CH₂⁷⁺ as a scalene triangle: a lower bound from the local energy, built term by term

An electron moves around these fixed nuclei, with positions (x, y, z) in bohr:
  1: charge 6 at (0, 0, 0)
  2: charge 1 at (−0.17, −0.13, 0)
  3: charge 1 at (0.15, −0.14, 0)
E is the ground-state energy. In atomic units, without the constant repulsion between the nuclei, H = −∇²/2 + V, where V is the sum over the nuclei of −(charge)/(distance from the nucleus). Write Δ for ∇².
A variational calculation with many Gaussians gives E ≈ −26.147 (computed). The task is to prove a lower bound without a basis set.

Terms that are alike share a coefficient, and are written as sums:
  Σ is over all the nuclei
  Σ_A is over nucleus 1
  Σ_B is over nucleus 2
  Σ_C is over nucleus 3
  Σ_K is over the pair (1, 2), 0.21 apart
  Σ_L is over the pair (1, 3), 0.21 apart
  Σ_M is over the pair (2, 3), 0.32 apart
  Σ_T is over the triple (1, 2, 3)
Inside a sum, a, b and d are the electron's distances from the first, second and third nucleus. So |∇a| = 1 and Δa = 2/a, and c = ∇a·∇b is the cosine of the angle between the directions to the two nuclei. Also r² = x² + y² + z².

The local energy of φ = exp(−S) is
  W = Hφ/φ = V + ΔS/2 − |∇S|²/2.
For any state ψ, integration by parts gives ⟨ψ|H − W|ψ⟩ = ∫|∇ψ − ψ∇φ/φ|²/2 ≥ 0, so E ≥ inf W (Barta's inequality). Here S must be finite inside the region. It may have cusps, but no kink across a surface, which would add a delta function to W. W is concave in the coefficients of S, so optimizing them is a convex problem with one constraint for each configuration, and only a few constraints are active. Adding a multiple of f to S changes W at the rate Δf/2 − ∇S·∇f. It can raise the best bound by at most its coefficient times the sum of these rates, weighted by the active constraints' Lagrange multipliers. Limits are for ε → 0⁺. Where W diverges, the constraint is that its leading coefficient is not negative, and the rates are those of that coefficient. The rates use the printed coefficients. Multipliers and optimized values are only computed. The multipliers add up to 1, apart from those where W diverges, and negligible ones are left out. “Proved” means that W ≥ the bound was verified for all configurations by interval arithmetic on boxes, with 1/r as a coordinate far away, and with each pole bounded through its coefficient. Proved bounds are rounded down, and the gaps and their percentages come from the bounds and E as printed.

Start with S = α Σ_A(a) + β Σ_B(a) + γ Σ_C(a), a product of orbitals on all the nuclei. W's poles at the nuclei must not be negative, so α ≥ 6, β ≥ 1 and γ ≥ 1. But far away all the ∇a are parallel, so |∇S|² tends to at least 64, and the best bound is only −32. S needs each cusp only near its own nucleus.

Each new term comes from a scan of simple ones, with additive constants sized from the variational calculation. Every candidate in turn is added, with all the coefficients roughly optimized, and one is picked by how close its bound comes to the computed E, with a penalty for a long formula. The other candidates shown are sampled afterwards, favouring those that gain, but leaving out any that beat it or nearly tie. Pairs of the candidates shown are tried too, though some may be skipped. A pair is kept only if it looks clearly better than those tried that include the term picked and have no tiny coefficient. The search also tries dropping a term that it added earlier. These tries are reported only when they are adopted.

Round 1. About 310 candidates are tried for a term δf, including these:
  f = Σ_A(√(0.05 + a²)), Δf = Σ_A(3/√(0.05 + a²) − a²/((0.05 + a²)√(0.05 + a²))).
  f = ln(10 Σ_A(exp(−5a)) + Σ_B(exp(−5a)) + Σ_C(exp(−5a))).
  f = Σ_C(a²/(0.2 + a)), Δf = Σ_C(6/(0.2 + a) − 6a/(0.2 + a)² + 2a²/(0.2 + a)³).
  f = ln(Σ(exp(−8a))), for which, with m for the sum, ∇m = Σ((−8 exp(−8a))∇a), Δm = Σ((64 − 16/a) exp(−8a)) and Δf = Δm/m − |∇m|²/m².
  f = y²/(0.01 + r²)², Δf = 2/(0.01 + r²)² − 28y²/(0.01 + r²)³ + 24r²y²/(0.01 + r²)⁴.
  f = Σ_A(√(0.01 + a²)), Δf = Σ_A(3/√(0.01 + a²) − a²/((0.01 + a²)√(0.01 + a²))).
  f = Σ_B(ln(0.2 + a)), Δf = Σ_B(2/(a(0.2 + a)) − 1/(0.2 + a)²).
With all the coefficients optimized again:
  f | best δ | bound
  Σ_A(√(0.05 + a²)) | −0.30 | −30.2
  ln(10 Σ_A(exp(−5a)) + Σ_B(exp(−5a)) + Σ_C(exp(−5a))) | −0.78 | −26.7
  Σ_C(a²/(0.2 + a)) | −0.11 | −31.3
  ln(Σ(exp(−8a))) | −0.10 | −27.2
  y²/(0.01 + r²)² | no gain (meaning under about 1% of what is left to gain)
  Σ_A(√(0.01 + a²)) | −0.32 | −30.3
  Σ_B(ln(0.2 + a)) | 0.025 | −31.3
Keep ln(10 Σ_A(exp(−5a)) + Σ_B(exp(−5a)) + Σ_C(exp(−5a))), so that S = α Σ_A(a) + β Σ_B(a) + γ Σ_C(a) + δ ln(10 Σ_A(exp(−5a)) + Σ_B(exp(−5a)) + Σ_C(exp(−5a))).
With δ = −0.8, γ = 0.3, β = 0.3 and α = 2.35, E ≥ −26.68 is proved, which leaves a gap of 0.53 to the computed E.
At the optimum, the active constraints are:
  (1) (−0.01, −0.23, 0.04), 0.19 from nuclei 2 and 3: multiplier 0.55
  (2) (0.004, 0.108, 0), 0.11 from nucleus 1: multiplier 0.45

Round 2. About 280 candidates are tried for a term ηf, including these:
  f = Σ_K(b/(0.5 + a)), Δf = Σ_K(2/(b(0.5 + a)) − 2b/(a(0.5 + a)²) − 2c/(0.5 + a)² + 2b/(0.5 + a)³).
  f = ln(Σ(1/(0.5 + a))), for which, with m for the sum, ∇m = Σ((−1/(0.5 + a)²)∇a), Δm = Σ(2/(0.5 + a)³ − 2/(a(0.5 + a)²)) and Δf = Δm/m − |∇m|²/m².
  f = z²/√(0.01 + r²), Δf = −7z²/((0.01 + r²)√(0.01 + r²)) + 3r²z²/((0.01 + r²)²√(0.01 + r²)) + 2/√(0.01 + r²).
  f = ln(Σ(a)), for which, with m for the sum, ∇m = Σ((1)∇a), Δm = Σ(2/a) and Δf = Δm/m − |∇m|²/m².
  f = 1/Σ(a), for which, with m for the sum, ∇m = Σ((1)∇a), Δm = Σ(2/a) and Δf = 2|∇m|²/m³ − Δm/m².
With all the coefficients optimized again:
  f | rates at (1), (2) | weighted sum | best η | bound
  Σ_K(b/(0.5 + a)) | 2.9, −6.6 | −1.4 | −0.068 | −26.59
  ln(Σ(1/(0.5 + a))) | 0.55, 1.3 | 0.89 | 0.24 | −26.54
  z²/√(0.01 + r²) | 3.5, 6.8 | 5.0 | 0.015 | −26.61
  ln(Σ(a)) | −2.7, −10 | −6.0 | −0.055 | −26.38
  1/Σ(a) | 14, 26 | 19 | 0.016 | −26.42
Keep ln(Σ(a)), so that S = α Σ_A(a) + β Σ_B(a) + γ Σ_C(a) + δ ln(10 Σ_A(exp(−5a)) + Σ_B(exp(−5a)) + Σ_C(exp(−5a))) + η ln(Σ(a)).
With η = −0.055, δ = −0.7, γ = 0.417, β = 0.403 and α = 2.861, E ≥ −26.38 is proved, which leaves a gap of 0.23.
At the optimum, the active constraints are:
  (1) (0.01, 0.17, 0), 0.17 from nucleus 1: multiplier 0.68
  (2) (−0.07, −0.15, 0), 0.10 from nucleus 2: multiplier 0.16
  (3) (0.06, −0.15, 0), 0.091 from nucleus 3: multiplier 0.16
  (4) (ε, 0, 0), on nucleus 1: εW → α − 4.67δ + 2.39η − 6 (to three digits), multiplier 0.51

Round 3. About 270 candidates are tried for a term ζf, including these:
  f = Σ_M(b/(0.2 + a)), Δf = Σ_M(2/(b(0.2 + a)) − 2b/(a(0.2 + a)²) − 2c/(0.2 + a)² + 2b/(0.2 + a)³).
  f = Σ_A(ln(0.01 + a²)), Δf = Σ_A(6/(0.01 + a²) − 4a²/(0.01 + a²)²).
  f = Σ_B(ln(0.1 + a²)), Δf = Σ_B(6/(0.1 + a²) − 4a²/(0.1 + a²)²).
  f = z²/(0.1 + r²)², Δf = 2/(0.1 + r²)² − 28z²/(0.1 + r²)³ + 24r²z²/(0.1 + r²)⁴.
  f = Σ_M(1/(a + b)), Δf = Σ_M(−2/(a(a + b)²) − 2/(b(a + b)²) + 4(1 + c)/(a + b)³).
  f = Σ_M(b/(0.5 + a)), Δf = Σ_M(2/(b(0.5 + a)) − 2b/(a(0.5 + a)²) − 2c/(0.5 + a)² + 2b/(0.5 + a)³).
One more from the sample is left out, because its weighted sum of rates is unreliable.
With all the coefficients optimized again:
  f | rates at (1), (2), (3), (4) | weighted sum | best ζ | bound
  Σ_M(b/(0.2 + a)) | −1.9, −0.97, 34, 0 | 4.0 | 0.0074 | −26.362
  Σ_A(ln(0.01 + a²)) | −21, −9.5, −7.6, 0 | −17 | −0.00097 | −26.365
  Σ_B(ln(0.1 + a²)) | −10.6, 27.6, 8.02, 0 | −1.5 | no gain
  z²/(0.1 + r²)² | 60, 62, 63, 0 | 61 | 0.00082 | −26.330
  Σ_M(1/(a + b)) | 23, −120, −140, 0 | −26 | −0.0051 | −26.317
  Σ_M(b/(0.5 + a)) | −2.4, 0.47, 19, 0 | 1.5 | 0.022 | −26.363
Keep Σ_M(1/(a + b)), so that S = α Σ_A(a) + β Σ_B(a) + γ Σ_C(a) + δ ln(10 Σ_A(exp(−5a)) + Σ_B(exp(−5a)) + Σ_C(exp(−5a))) + η ln(Σ(a)) + ζ Σ_M(1/(a + b)).
With ζ = −0.005, η = −0.07, δ = −0.75, γ = 0.397, β = 0.383 and α = 2.663, E ≥ −26.322 is proved, which leaves a gap of 0.18.

Round 4. About 270 candidates are tried for a term κf, including these:
  f = Σ_L(ln(a² + b²)), Δf = Σ_L(12/(a² + b²) − 4a²/(a² + b²)² − 4b²/(a² + b²)² − 8abc/(a² + b²)²).
  f = Σ_T(abd/(a + b + d)²).
  f = Σ_A(1/(0.1 + a²)), Δf = Σ_A(8a²/(0.1 + a²)³ − 6/(0.1 + a²)²).
  f = Σ_L(1/(a + b)), Δf = Σ_L(−2/(a(a + b)²) − 2/(b(a + b)²) + 4(1 + c)/(a + b)³).
  f = Σ_B(ln(0.05 + a)), Δf = Σ_B(2/(a(0.05 + a)) − 1/(0.05 + a)²).
With all the coefficients optimized again:
  f | best κ | bound
  Σ_L(ln(a² + b²)) | −0.00095 | −26.309
  Σ_T(abd/(a + b + d)²) | 0.14 | −26.297
  Σ_A(1/(0.1 + a²)) | 0.0013 | −26.270
  Σ_L(1/(a + b)) | −0.00054 | −26.310
  Σ_B(ln(0.05 + a)) | −0.0034 | −26.310
Keep Σ_A(1/(0.1 + a²)), so that S = α Σ_A(a) + β Σ_B(a) + γ Σ_C(a) + δ ln(10 Σ_A(exp(−5a)) + Σ_B(exp(−5a)) + Σ_C(exp(−5a))) + η ln(Σ(a)) + ζ Σ_M(1/(a + b)) + κ Σ_A(1/(0.1 + a²)).
With κ = 0.0013, ζ = −0.007, η = −0.078, δ = −0.71, γ = 0.408, β = 0.394 and α = 2.871, E ≥ −26.275 is proved, which leaves a gap of 0.13.
At the optimum, the active constraints with the largest multipliers, apart from those where W diverges, are:
  (1) (−0.01, −0.3, 0), 0.23 from nuclei 2 and 3: multiplier 0.36
  (2) (0, 0.08, 0), 0.080 from nucleus 1: multiplier 0.18
  (3) (−0.015, −0.096, 0), 0.097 from nucleus 1: multiplier 0.16
  (4) (0.25, −0.03, 0), 0.15 from nucleus 3: multiplier 0.14

Round 5. About 270 candidates are tried for a term νf, including these:
  f = z²/(0.05 + r²)², Δf = 2/(0.05 + r²)² − 28z²/(0.05 + r²)³ + 24r²z²/(0.05 + r²)⁴.
  f = Σ_K((a − b)³), Δf = Σ_K(−6a²/b + 30a + 6b²/a − 30b − 12ac + 12bc).
  f = x/(0.1 + r²), Δf = 8r²x/(0.1 + r²)³ − 10x/(0.1 + r²)².
  f = z²/√(0.01 + r²).
  f = Σ_M(b/(0.05 + a)), Δf = Σ_M(2/(b(0.05 + a)) − 2b/(a(0.05 + a)²) − 2c/(0.05 + a)² + 2b/(0.05 + a)³).
  f = ln(Σ(exp(−12a))), for which, with m for the sum, ∇m = Σ((−12 exp(−12a))∇a), Δm = Σ((144 − 24/a) exp(−12a)) and Δf = Δm/m − |∇m|²/m².
  f = Σ_L((a − b)⁴), Δf = Σ_L(8(a − b)³/a − 8(a − b)³/b + 24(1 − c)(a − b)²).
With all the coefficients optimized again:
  f | best ν | bound
  z²/(0.05 + r²)² | 0.00027 | −26.234
  Σ_K((a − b)³) | 0.047 | −26.268
  x/(0.1 + r²) | no gain
  z²/√(0.01 + r²) | 0.0087 | −26.238
  Σ_M(b/(0.05 + a)) | 0.00078 | −26.266
  ln(Σ(exp(−12a))) | no gain
  Σ_L((a − b)⁴) | no gain
Keep z²/(0.05 + r²)², so that S = α Σ_A(a) + β Σ_B(a) + γ Σ_C(a) + δ ln(10 Σ_A(exp(−5a)) + Σ_B(exp(−5a)) + Σ_C(exp(−5a))) + η ln(Σ(a)) + ζ Σ_M(1/(a + b)) + κ Σ_A(1/(0.1 + a²)) + νz²/(0.05 + r²)².
With ν = 0.00027, κ = 0.0015, ζ = −0.007, η = −0.078, δ = −0.71, γ = 0.408, β = 0.393 and α = 2.87, E ≥ −26.243 is proved, which leaves a gap of 0.096.

In all, S = 2.87 Σ_A(a) + 0.393 Σ_B(a) + 0.408 Σ_C(a) − 0.71 ln(10 Σ_A(exp(−5a)) + Σ_B(exp(−5a)) + Σ_C(exp(−5a))) − 0.078 ln(Σ(a)) − 0.007 Σ_M(1/(a + b)) + 0.0015 Σ_A(1/(0.1 + a²)) + 0.00027z²/(0.05 + r²)²
gives E ≥ −26.243. The gap is 0.37% of the binding energy, −E.